Replacing an exponential by a rational function for a Yukawa well in three dimensions

(a) A particle in three dimensions has H = −∇² + V with V = −2/r − 8e^(−r)/r (ħ²/2m = 1). E₀ is its lowest energy. Enclose E₀ using only rational arithmetic for the lower bound.
(b) E₀ is its lowest energy with angular momentum ℓ = 1. The rest is as in (a).

Bounds are rounded outwards (lower ones down, upper ones up). Gaps and percentages come from the rounded numbers as printed.

(a) The ground state has no node, so work among radial states. Here ∇²ψ = ψ″ + 2ψ′/r, with weight r².

For real W(r), integrating ‖ψ′ + Wψ‖² by parts gives H = A†A + U, with A = d/dr + W and U = V + div W − W², where div W = W′ + 2W/r (it is enough to treat ψ that vanish near r = 0). As A†A ≥ 0, E₀ ≥ inf U, and a number lies under U if the difference can be written with no negative term. Cutting the series of e^r makes the well deeper, so V may be replaced by a rational function under it.

With V ≥ −2/r − 8/(r + r²) and W = (86r + 101)/(20(r + 1)),
  div W − W² = −(7396r³ + 13932r² + 3021r − 4040)/(400r(r + 1)²)
  r(r + 1)²(U + 473/25) = 43r³/100 + 101r²/100 − 253r/400 + 1/10 = (r − 1/4)²(43r/100 + 377/320) + (3/64)(r − 3/4)² ≥ 0
so E₀ ≥ −473/25 = −18.92.

With V ≥ −2/r − 8/(r + r² + r³/2) and W = (171r + 203)/(40(r + 1)),
  div W − W² = −(29241r³ + 55746r² + 12569r − 16240)/(1600r(r + 1)²)
  r(r + 1)²(r² + 2r + 2)(U + 459/25) = 27r⁵/320 + 19r⁴/400 + 10289r³/1600 + 3933r²/800 − 2153r/800 + 3/10 = (r − 1/5)²(27r³/320 + 13r²/160 + 25839r/4000 + 74969/10000) + 307r/6250 + 31/250000 ≥ 0
so E₀ ≥ −459/25 = −18.36.

Upper bound. With the true V, ψ = e^(−ar) has ⟨H⟩ = a² − 2a − 8a(2a/(2a + 1))², least near a = 4.90. For a = 29/6, E₀ ≤ 841/36 − 29/3 − (116/3)(29/32)² = −41615/2304 < −18.062.

So −18.360 ≤ E₀ ≤ −18.062, a gap of 1.2% of the kinetic energy (24.0). Numerically (uncertified) E₀ ≈ −18.0693. On the same scale the lower bounds −18.920 and −18.360 miss it by 3.5% and 1.2%, and the upper by 0.030%.

(b) Writing ψ = rYf(r), with Y a spherical harmonic, makes f a radial function in 5 dimensions, with ∇²f = f″ + 4f′/r and weight r⁴.

For real W(r), integrating ‖f′ + Wf‖² by parts gives H = A†A + U, with A = d/dr + W and U = V + div W − W², where div W = W′ + 4W/r (it is enough to treat f that vanish near r = 0).

With V ≥ −2/r − 8/(r + r²) and W = (6r + 11)/(4(r + 1)),
  div W − W² = −(36r³ + 36r² − 131r − 176)/(16r(r + 1)²)
  r(r + 1)²(U + 12/5) = 3r³/20 + 11r²/20 − 113r/80 + 1 = (3/20)r(r − 3/2)² + (r − 1)² + r/4 ≥ 0
so E₀ ≥ −12/5 = −2.4.

With V ≥ −2/r − 8/(r + r² + r³/2) and W = (5r + 11)/(4(r + 1)),
  div W − W² = −(25r³ + 30r² − 111r − 176)/(16r(r + 1)²)
  r(r + 1)²(r² + 2r + 2)(U + 13/8) = r⁵/16 − r⁴/2 + 55r³/16 + 7r²/8 − 39r/8 + 2 = (r − 2/3)²[(1/16)r(r − 9/2)² + 81r/64 + 9/2] + 7r⁴/48 + 37r³/288 ≥ 0
so E₀ ≥ −13/8 = −1.625.

Upper bound. With the true V, f = e^(−ar) has ⟨H⟩ = a² − a − 4a(2a/(2a + 1))⁴, least near a = 1.96. For a = 2, E₀ ≤ 4 − 2 − 8(4/5)⁴ = −798/625 < −1.276.

So −1.625 ≤ E₀ ≤ −1.276, a gap of 9.2% of the kinetic energy (3.80). Numerically (uncertified) E₀ ≈ −1.3061. On the same scale the lower bounds −2.400 and −1.625 miss it by 29% and 8.4%, and the upper by 0.79%.